Onsager's bound for 13 line charges in a round harmonic trap

13 classical line charges (or point vortices) move in a plane: 10 of kind A (charge q = 3, stiffness s = 1) and 3 of kind B (charge q = 1, stiffness s = 4). A pair at distance r has the energy −qq′ ln r, and the trap gives each particle qsρ²/2, where ρ is its distance from the centre. A charge 4 of the same sign is fixed at the centre. Enclose the lowest energy E₀.

Bounds are rounded outwards (lower ones down, upper ones up). Percentage gaps come from the printed bounds.

Onsager's idea is to smear each charge over a disc of radius a. By Newton's theorem that can only lower the repulsions, and it adds the self-energy q²(1/8 − ½ ln a). The result is a charged fluid, whose energy is convex in its density, so it can't lie below the fluid's equilibrium.

The fluid. A layer that encloses the charge y balances at ρ² = y/s, and adds (y/2)(1 − ln(y/s)) per unit charge, whose integral is y²(3/8 − ¼ ln(y/s)). Stiffer kinds lie inside, with empty gaps between them.
kind | y | ρ | energy
B | 4 to 7 | 1 to 1.323 | 5.520
A | 7 to 37 | 2.646 to 6.083 | −716.999
The total is −711.479.

Smearing also raises a particle's trap energy by (1/4)qsa². The two costs are least at a² = q/s, when the disc has the fluid's density, and then total q²(3/8 − ½ ln a). The table uses the unrounded a.
kind | a | cost each | cost in all
A | 1.7321 | 0.90312 | 9.031
B | 0.5 | 0.72157 | 2.165
Subtracting 11.196 gives E₀ ≥ −722.68.

The best of 300 numerical descents gives −722.68 ≤ E₀ ≤ −720.72. Its particles lie at these ρ:
kind | fluid | crystal | 2a | median distance to the nearest particle of any kind
A | 2.65–6.08 | 10 at 4.51–4.55 | 3.46 | 2.79
B | 1.00–1.32 | 3 at 1.12 | 1.00 | 1.94

Overlapping discs account for 16.3% of the gap (uncertified, from unrounded values): 10 AA pairs within 3.46, the closest at 2.78. The rest is the smeared crystal's energy above the fluid's. Relative to Σq² = 93, the gap is 2.1%. Other shapes, each at its best size, do no better:
smearing | lower bound | gap
hollow rings | −727.17 | 6.9%
Gaussian clouds | −724.48 | 4.0%
discs of one radius, 1.488 | −727.88 | 7.7%